Sharing the kinetic energy among the terms of the potential 10r^(3/2) + r³

In the continuum in three dimensions, H = −∇² + V(r) (ħ = 1, mass ½), with V(r) = 10r^(3/2) + r³. Bound the lowest level E for ℓ = 1, ℓ = 3 and ℓ = 5 by splitting H into two one-term problems. Errors, in brackets, are relative to the kinetic energy.

Bounds are rounded outwards (lower ones down, upper ones up), and the scaled levels ε are rounded down. Errors come from the printed numbers.

Give each term a share x of T = −∇². The lowest level of a sum is at least the sum of the lowest levels, which by scaling are 10^(4/7) x^(3/7) ε for 10r^(3/2) and x^(3/5) ε for r³. Each ε is the level for coefficients of unit size. It depends on λ, where the centrifugal term is (λ² − ¼)/r². Validated node counts bound ε from below. The best shares make ⟨T⟩ equal in the pieces' own ground states. Next, λ²/r² can have its own shares y, so that a piece's kinetic part is proportional to x(−d²/dr² − 1/(4r²)) + yλ²/r², and its own λ is λ√(y/x). The best y make the pieces agree on ⟨1/r²⟩ too. Moments are uncertified, as is a piece's slack, which is its energy in the true state minus its lowest level. Errors are measured from the middle of the true level's interval.

For ℓ = 1, λ = 1.5, and the true level has 16.778425 < E < 16.778426, ⟨T⟩ ≈ 7.56 and ⟨1/r²⟩ ≈ 2.04. With ε = 4.25082 and 6.19185, equal shares give 11.773 + 4.085, or E ≥ 15.85 (12%), and ⟨T⟩ ≈ 10.1 and 4.90. Shares 0.83 and 0.17 give 14.6292 + 2.1384, or E ≥ 16.767 (0.15%), with ⟨T⟩ ≈ 7.55 and 7.55, and ⟨1/r²⟩ ≈ 2.06 and 1.94. With both kinds of share:
term | x | y | own λ | ε | level | ⟨1/r²⟩ | share of slack
10r^(3/2) | 0.8 | 0.847 | 1.5434 | 4.31553 | 14.61941 | 2.04 | 22%
r³ | 0.2 | 0.153 | 1.3120 | 5.65794 | 2.15415 | 2.04 | 78%
This sums to E ≥ 16.7735 (0.065%), so y removes 57% of the error. The radial function r exp(−½(r/b)²) has ⟨H⟩ ≈ 2.5/b² + 19.1768564b^(3/2) + 4.51352b³. At b = 0.575 that is 7.561437 + 8.361404 + 0.858062, so E ≤ 16.7810 (0.034%). The radial function r exp(−½(r/b)^1.9) has ⟨H⟩ ≈ 2.2370047/b² + 20.8248b^(3/2) + 5.370993b³. At b = 0.544 that is 7.559083 + 8.355630 + 0.864672, so E ≤ 16.77939 (0.013%).

For ℓ = 3, λ = 3.5, and the true level has 28.75824 < E < 28.75825, ⟨T⟩ ≈ 13.2 and ⟨1/r²⟩ ≈ 0.842. With ε = 7.10007 and 12.2734, equal shares give 19.664 + 8.097, or E ≥ 27.76 (7.6%), and ⟨T⟩ ≈ 16.9 and 9.72. Shares 0.767 and 0.233 give 23.6221 + 5.1213, or E ≥ 28.743 (0.12%), with ⟨T⟩ ≈ 13.2 and 13.2, and ⟨1/r²⟩ ≈ 0.849 and 0.818. With both kinds of share:
term | x | y | own λ | ε | level | ⟨1/r²⟩
10r^(3/2) | 0.72 | 0.78 | 3.6429 | 7.29554 | 23.62342 | 0.842
r³ | 0.28 | 0.22 | 3.1024 | 11.0133 | 5.13112 | 0.842
This sums to E ≥ 28.7545 (0.028%), so y removes 75% of the error. The radial function r³ exp(−½(r/b)²) has ⟨H⟩ ≈ 4.5/b² + 30.27204b^(3/2) + 10.3166b³. At b = 0.584 that is 13.19431 + 13.51017 + 2.05483, so E ≤ 28.7594 (0.0088%).

For ℓ = 5, λ = 5.5, and the true level has 40.454194 < E < 40.454195, ⟨T⟩ ≈ 18.9 and ⟨1/r²⟩ ≈ 0.528. With ε = 9.76623 and 18.9161, equal shares give 27.048 + 12.480, or E ≥ 39.52 (4.9%), and ⟨T⟩ ≈ 23.2 and 15.0. Shares 0.719 and 0.281 give 31.6048 + 8.8319, or E ≥ 40.436 (0.096%), with ⟨T⟩ ≈ 18.8 and 18.9, and ⟨1/r²⟩ ≈ 0.532 and 0.519. With both kinds of share:
term | x | y | own λ | ε | level | ⟨1/r²⟩
10r^(3/2) | 0.66 | 0.729 | 5.7804 | 10.1296 | 31.59967 | 0.528
r³ | 0.34 | 0.271 | 4.9103 | 16.9094 | 8.85147 | 0.528
This sums to E ≥ 40.4511 (0.016%), so y removes 83% of the error. The radial function r⁵ exp(−½(r/b)²) has ⟨H⟩ ≈ 6.5/b² + 40.133383b^(3/2) + 17.506974b³. At b = 0.587 that is 18.864146 + 18.049406 + 3.540996, so E ≤ 40.45455 (0.0019%).